Counting the levels of SN²²⁺ under −8 at R = 3

An electron in ℝ³ has H = −½Δ − 16/r_A − 7/r_B in atomic units, with A and B fixed 3 apart. How many states, not counting spin, lie below E = −8?

Intervals for energies are rounded outwards (lower ends down, upper ends up). The percentage comes from the printed numbers.

The united atom, of charge 23, has n < 23/4 there, or 1 + 4 + 9 + 16 + 25 = 55 states. The classical phase space holds 43.0. None of this is a proof.

With ξ = (r_A+r_B)/3, η = (r_B−r_A)/3 and axial angular momentum ±m, 2r_Ar_B(H + 8) splits into
X = −∂(ξ²−1)∂ + m²/(ξ²−1) + 36(ξ²−1) − 69ξ and Y = −∂(1−η²)∂ + m²/(1−η²) + 36(1−η²) − 27η.
Its positive prefactor keeps the number of negative directions, so each pair of eigenvalues with αᵢ + βⱼ < 0 is one level under −8, whose united-atom name has l = j+m and n = i+l+1. On Laguerre and Legendre series X and Y are diagonal plus squares. Dropping all squares gives αᵢ ≥ 12(2i+m+1) − m²/4 − 96.3125 and βⱼ ≥ l(l+1) − 27. Keeping the squares among the first N and L coefficients raises these floors, and setting the other coefficients to zero gives ceilings. That brackets the number of levels at each m:
N | L | m=0 | m=1 | m=2 | m=3 | m≥4 | states | time
0 | 0 | 0–38 | 0–28 | 0–19 | 0–12 | 0–12 | 0–180 | 1 ms
2 | 3 | 6–34 | 4–22 | 3–14 | 1–7 | 0–2 | 22–124 | 7 ms
3 | 5 | 11–28 | 7–17 | 4–7 | 1–2 | 0 | 35–80 | 9 ms
4 | 7 | 14–21 | 8–10 | 4 | 1 | 0 | 40–51 | 10 ms
5 | 9 | 14–16 | 8 | 4 | 1 | 0 | 40–42 | 10 ms
6 | 12 | 15 | 8 | 4 | 1 | 0 | 41 | 20 ms

Here are the eigenvalues, each certified to a unit in its last place, and the last β with which each α has a negative sum. All of them grow with m, so the first empty m ends the list.
m = 0: α = −63.1, −46.5, −24.8, 0.8, 29.5, …; β = −13.8, 10.8, 30.9, 35.0, 43.8, 51.4, 62.6, 76.0, …. −63.1 pairs up to 62.6 (1sσ to 7iσ); −46.5 pairs up to 43.8 (2sσ to 6gσ); −24.8 pairs up to 10.8 (3sσ, 4pσ); 0.8 pairs up to −13.8 (4sσ).
m = 1: α = −56.4, −36.8, −13.0, 14.3, …; β = −0.5, 22.1, 38.9, 43.0, 52.1, 62.9, …. −56.4 pairs up to 52.1 (2pπ to 6hπ); −36.8 pairs up to 22.1 (3pπ, 4dπ); −13.0 pairs up to −0.5 (4pπ).
m = 2: α = −49.1, −27.0, −1.2, …; β = 12.9, 33.3, 46.5, 53.1, …. −49.1 pairs up to 46.5 (3dδ to 5gδ); −27.0 pairs up to 12.9 (4dδ).
m = 3: α = −41.4, −17.1, …; β = 26.5, 44.7, …. −41.4 pairs up to 26.5 (4fφ).
m = 4: α = −33.5, …; β = 40.3, …. No sum is negative.
That makes exactly 15 + 2×(8 + 4 + 1) = 41 states.

Compared with the united atom, 6hπ, 6hσ, 6gσ and 7iσ have sunk below −8 while 5sσ, 5pσ, 5pπ, 5dσ, 5dπ, 5dδ, 5fπ, 5fδ, 5fφ, 5gφ and 5gγ have risen above −8. The last level in is 7iσ, in [−8.13, −8.12], and the first out is 5fπ, in [−7.74, −7.73]. Phase space was 4.9% too high.

At R = 1.5, X's last terms become 9(ξ²−1) − 34.5ξ, and Y's 9(1−η²) − 13.5η.
m = 0: α = −37.6, −30.1, −19.6, −5.6, 11.0, …; β = −6.4, 6.3, 14.0, 18.2, 25.6, 35.3, 47.0, …. −37.6 pairs up to 35.3 (1sσ to 6hσ); −30.1 pairs up to 25.6 (2sσ to 6gσ); −19.6 pairs up to 18.2 (3sσ to 6fσ); −5.6 pairs up to −6.4 (4sσ).
m = 1: α = −36.5, −26.2, −13.5, 1.9, …; β = 0.9, 11.8, 18.6, 25.7, 35.3, 47.1, …. −36.5 pairs up to 35.3 (2pπ to 6hπ); −26.2 pairs up to 25.7 (3pπ to 6gπ); −13.5 pairs up to 11.8 (4pπ, 5dπ).
m = 2: α = −34.6, −22.2, −7.7, …; β = 8.6, 18.2, 26.1, 35.6, …. −34.6 pairs up to 26.1 (3dδ to 5gδ); −22.2 pairs up to 18.2 (4dδ, 5fδ).
m = 3: α = −32.2, −18.1, −2.0, …; β = 16.8, 26.3, 36.0, …. −32.2 pairs up to 26.3 (4fφ, 5gφ); −18.1 pairs up to 16.8 (5fφ).
m = 4: α = −29.5, −13.8, …; β = 26.1, 36.5, …. −29.5 pairs up to 26.1 (5gγ).
m = 5: α = −26.6, …; β = 36.9, …. No sum is negative.
That makes exactly 16 + 2×(11 + 5 + 3 + 1) = 56 states. From R = 3, the list gains 5gγ, 5gφ, 5fφ, 5fδ, 5fπ, 5dπ, 5dσ, 6gπ and 6fσ but loses 7iσ.

At R = 6, X's last terms become 144(ξ²−1) − 138ξ, and Y's 144(1−η²) − 54η.
m = 0: α = −119.3, −78.9, −33.9, 15.2, 67.9, …; β = −28.8, 19.8, 64.1, 74.5, 103.5, 112.4, 135.9, …. −119.3 pairs up to 112.4 (1sσ to 6hσ); −78.9 pairs up to 74.5 (2sσ to 5fσ); −33.9 pairs up to 19.8 (3sσ, 4pσ); 15.2 pairs up to −28.8 (4sσ).
m = 1: α = −100.3, −57.5, −10.3, 40.7, …; β = −3.5, 43.0, 85.1, 94.7, 121.4, …. −100.3 pairs up to 94.7 (2pπ to 5gπ); −57.5 pairs up to 43.0 (3pπ, 4dπ); −10.3 pairs up to −3.5 (4pπ).
m = 2: α = −81.1, −36.0, 13.2, …; β = 21.8, 66.3, 105.8, …. −81.1 pairs up to 66.3 (3dδ, 4fδ); −36.0 pairs up to 21.8 (4dδ).
m = 3: α = −61.7, −14.3, …; β = 47.2, 89.5, …. −61.7 pairs up to 47.2 (4fφ).
m = 4: α = −42.1, …; β = 72.7, …. No sum is negative.
That makes exactly 13 + 2×(7 + 3 + 1) = 35 states. From R = 3, the list loses 5gδ, 6hπ, 6gσ and 7iσ.